Random springs in a harmonic hexagonal close-packed lattice: the zero-point energy

Atoms of mass 1 on the infinite hexagonal close-packed lattice have one displacement x each. A site has 6 in-plane bonds and 6 interlayer bonds. A bond costs ½K(x_i − x_j)², with K = 2 (in-plane) and 1 (interlayer). Independently, with probability 2/3, each in-plane bond has its stiffness multiplied by 3.
Bound the quantum ground-state energy per atom, e, with ħ = 1.

Bounds and ranges, including those in percent, are rounded outwards (lower ends down, upper ends up). Gaps and other percentages come from the printed bounds.

Let ξ = 1 or 3 be the factor on an in-plane bond's stiffness, so that ξ_k = ⟨ξᵏ⟩ = 7/3, 19/3, 55/3, 163/3. With D the force-constant matrix in mass-weighted coordinates, e = ½ tr √D per atom. This is 2.08719 to 2.08723 if every ξ = 1, and 3.16910 to 3.16917 if every ξ = 3. It is jointly concave in the ξ's and, as a trace norm, jointly convex in their square roots. By Jensen's inequality, the uniform crystal with ξ = 7/3 gives e ≤ 2.8558, and that with ξ = 2.214 ≤ ⟨√ξ⟩² gives e ≥ 2.7957. Raising one ξ lowers D^(−1/2), and with it the slope of e in any other, so e is also concave in the probability. Two pure domains thus give e ≥ 1/3 × 2.08719 + 2/3 × 3.16910 ≥ 2.8084.

At most μ₀ = 1 mode per atom can have ω > 0. The moments μ_k = tr Dᵏ per atom are sums over closed walks on the springs. Staying on one has the weight K(1/m_i + 1/m_j), and stepping to another at the same atom ±K/m. Using one in-plane bond j times brings a factor ξ_j:
μ₁ = 6 + 12ξ₁ = 34
μ₂ = 42 + 144ξ₁ + 48ξ₂ + 120ξ₁² = 4006/3
μ₃ = 324 + 1440ξ₁ + 864ξ₂ + 2160ξ₁² + 192ξ₃ + 1440ξ₁ξ₂ + 864ξ₁³ = 56692
μ₄ = 2682 + 13824ξ₁ + 11136ξ₂ + 28320ξ₁² + 4608ξ₃ + 34560ξ₁ξ₂ + 20736ξ₁³ + 768ξ₄ + 7680ξ₁ξ₃ + 4320ξ₂² + 22464ξ₁²ξ₂ + 3072ξ₁⁴ = 68241694/27

Now 2e sums ω over the modes, and μ_k sums ω²ᵏ. By Hölder's inequality, e ≤ ½√(μ₀μ₁) ≤ 2.9155 and e ≥ ½√(μ₁³/μ₂) ≥ 2.7126. Polynomials that are nonnegative for ω ≥ 0 and have no odd power beyond ω, summed over the modes, do better:
(ω − 4)²(ω − 7)²(ω² + 22ω + 149) = ω⁶ − 158ω⁴ + 13605ω² − 74536ω + 116816 ≥ 0, so 149072e ≤ 116816μ₀ + 13605μ₁ − 158μ₂ + μ₃, or e ≤ 2.8517.
ω(ω − 5)²(ω − 7)²(179ω³ + 4296ω² + 37081ω + 120960) = 179ω⁸ − 27717ω⁶ + 1642929ω⁴ − 56182175ω² + 148176000ω ≥ 0, so 296352000e ≥ 56182175μ₁ − 1642929μ₂ + 27717μ₃ − 179μ₄, or e ≥ 2.8184.

Such polynomials with n double roots need the moments up to μ_2n, and the best roots are Gauss nodes. The moments are exact, from an expansion in the fluctuations of ξ with the listed number of terms.
n | μ_2n/μ_(2n−1) | terms | e ≥ | e ≤ | gap/upper bound | seconds from n − 1 to n
2 | 44.6 | 342 | 2.819 | 2.851 | 1.1% | 0.003
3 | 47.3 | 4712 | 2.8356 | 2.8447 | 0.32% | 0.02
4 | 48.9 | 62899 | 2.8398 | 2.8435 | 0.13% | 0.2
5 | 50.0 | 825279 | 2.84133 | 2.84302 | 0.059% | 4
In all, 2.84133 ≤ e ≤ 2.84302.

The random mixture lies 1.16% to 1.24% above two pure domains. At other probabilities, with n = 4:
probability | μ₁ | μ₂ | e ≥ | e ≤ | excess over domains
0.1 | 20.4 | 474 | 2.2080 | 2.2113 | 0.5% to 0.8%
0.25 | 24 | 672 | 2.3857 | 2.3895 | 1.1% to 1.4%
0.5 | 30 | 1050 | 2.6648 | 2.6686 | 1.3% to 1.6%
0.75 | 36 | 1488 | 2.9243 | 2.9278 | 0.8% to 1.1%
0.9 | 39.6 | 1779.6 | 3.0716 | 3.0750 | 0.3% to 0.5%